Testing the correlations of five spins 1/2

Let Cᵢⱼ = 4⟨Sᵢ·Sⱼ⟩, with ħ = 1. Does any state have these values?
  (a) C₁₂ = −0.2, C₁₃ = 0.1, C₁₄ = −1.5, C₁₅ = −1.1, C₂₃ = 0.2, C₂₄ = −1.2, C₂₅ = −1.7, C₃₄ = −1.5, C₃₅ = −1.4, C₄₅ = −0.1
  (b) C₁₂ = −1.2, C₁₃ = −0.3, C₁₄ = 0.3, C₁₅ = 0.3, C₂₃ = 0.7, C₂₄ = −0.7, C₂₅ = −0.7, C₃₄ = −1.6, C₃₅ = −0.7, C₄₅ = 0.7
  (c) C₁₂ = −0.2, C₁₃ = −0.3, C₁₄ = 0.2, C₁₅ = −1.5, C₂₃ = −0.5, C₂₄ = −1.2, C₂₅ = −1.1, C₃₄ = −0.8, C₃₅ = −0.3, C₄₅ = −0.8

(a) Each lies in a pair's range, [−3, 1]. The total spin S of a group fixes Σ Sᵢ·Sⱼ over its pairs at [S(S+1) − Σ s(s+1)]/2, and two groups with largest spins a ≥ b have a scalar product of at least −b(a + 1). So sums of C have floors, which the tables test on each group of sites.

For three sites, the sum over all pairs is at least 4·(3/4 − 3·(3/4))/2, at S = 1/2. The sum from each site in turn to the rest, such as C₁₂ + C₁₃, is at least 4·(−1/2)·2.
sites | all pairs ≥ −3 | each site with the rest ≥ −4
1 2 3 | 0.1 | −0.1, 0, 0.3
1 2 4 | −2.9 | −1.7, −1.4, −2.7
1 2 5 | −3 | −1.3, −1.9, −2.8
1 3 4 | −2.9 | −1.4, −1.4, −3
1 3 5 | −2.4 | −1, −1.3, −2.5
1 4 5 | −2.7 | −2.6, −1.6, −1.2
2 3 4 | −2.5 | −1, −1.3, −2.7
2 3 5 | −2.9 | −1.5, −1.2, −3.1
2 4 5 | −3 | −2.9, −1.3, −1.8
3 4 5 | −3 | −2.9, −1.6, −1.5

For four sites, the sum over all pairs is at least 4·(0 − 4·(3/4))/2, at S = 0. The sum from each site in turn to the rest, such as C₁₂ + C₁₃ + C₁₄, is at least 4·(−1/2)·(5/2). The three ways of splitting them into two pairs give sums such as C₁₃ + C₁₄ + C₂₃ + C₂₄, of at least 4·(−1)·2.
sites | all pairs ≥ −6 | each site with the rest ≥ −5 | two against two ≥ −8
1 2 3 4 | −4.1 | −1.6, −1.2, −1.2, −4.2 | −2.4, −3, −2.8
1 2 3 5 | −4.1 | −1.2, −1.7, −1.1, −4.2 | −2.5, −2.5, −3.2
1 2 4 5 | −5.8 | −2.8, −3.1, −2.8, −2.9 | −5.5, −2.6, −3.5
1 3 4 5 | −5.5 | −2.5, −2.8, −3.1, −2.6 | −5.5, −2.6, −2.9
2 3 4 5 | −5.7 | −2.7, −2.7, −2.8, −3.2 | −5.8, −3.1, −2.5

For five sites, the sum over all pairs is at least 4·(3/4 − 5·(3/4))/2, at S = 1/2. The sum from each site in turn to the rest, such as C₁₂ + C₁₃ + C₁₄ + C₁₅, is at least 4·(−1/2)·3.
sites | all pairs ≥ −6 | each site with the rest ≥ −6
1 2 3 4 5 | −8.4 | −2.7, −2.9, −2.6, −4.3, −4.3

So no state has them: C₁₂ + C₁₃ + C₁₄ + C₁₅ + C₂₃ + C₂₄ + C₂₅ + C₃₄ + C₃₅ + C₄₅ = −0.2 + 0.1 − 1.5 − 1.1 + 0.2 − 1.2 − 1.7 − 1.5 − 1.4 − 0.1 = −8.4 is 40% beyond its floor.

(b) Each lies in a pair's range, [−3, 1].

sites | all pairs ≥ −3 | each site with the rest ≥ −4
1 2 3 | −0.8 | −1.5, −0.5, 0.4
1 2 4 | −1.6 | −0.9, −1.9, −0.4
1 2 5 | −1.6 | −0.9, −1.9, −0.4
1 3 4 | −1.6 | 0, −1.9, −1.3
1 3 5 | −0.7 | 0, −1, −0.4
1 4 5 | 1.3 | 0.6, 1, 1
2 3 4 | −1.6 | 0, −0.9, −2.3
2 3 5 | −0.7 | 0, 0, −1.4
2 4 5 | −0.7 | −1.4, 0, 0
3 4 5 | −1.6 | −2.3, −0.9, 0

sites | all pairs ≥ −6 | each site with the rest ≥ −5 | two against two ≥ −8
1 2 3 4 | −2.8 | −1.2, −1.2, −1.2, −2 | 0, −1.8, −3.8
1 2 3 5 | −1.9 | −1.2, −1.2, −0.3, −1.1 | 0, −0.9, −2.9
1 2 4 5 | −1.3 | −0.6, −2.6, 0.3, 0.3 | −0.8, −0.9, −0.9
1 3 4 5 | −1.3 | 0.3, −2.6, −0.6, 0.3 | −1.7, −0.9, 0
2 3 4 5 | −2.3 | −0.7, −1.6, −1.6, −0.7 | −3.7, −0.9, 0

sites | all pairs ≥ −6 | each site with the rest ≥ −6
1 2 3 4 5 | −3.2 | −0.9, −1.9, −1.9, −1.3, −0.4

All pass, which alone proves nothing. They belong to the mixture of 50% ↑₁↓₂↓₃↑₄↑₅, 30% (1,2)(3,4)↑₅ and 20% ↑₁↑₂↑₃↓₄↓₅, where (i,j) is a singlet and an arrow a fully polarized spin.

(c) Each lies in a pair's range, [−3, 1].

sites | all pairs ≥ −3 | each site with the rest ≥ −4
1 2 3 | −1 | −0.5, −0.7, −0.8
1 2 4 | −1.2 | 0, −1.4, −1
1 2 5 | −2.8 | −1.7, −1.3, −2.6
1 3 4 | −0.9 | −0.1, −1.1, −0.6
1 3 5 | −2.1 | −1.8, −0.6, −1.8
1 4 5 | −2.1 | −1.3, −0.6, −2.3
2 3 4 | −2.5 | −1.7, −1.3, −2
2 3 5 | −1.9 | −1.6, −0.8, −1.4
2 4 5 | −3.1 | −2.3, −2, −1.9
3 4 5 | −1.9 | −1.1, −1.6, −1.1

So no state has them: C₂₄ + C₂₅ + C₄₅ = −1.2 − 1.1 − 0.8 = −3.1 is 3.3% beyond its floor.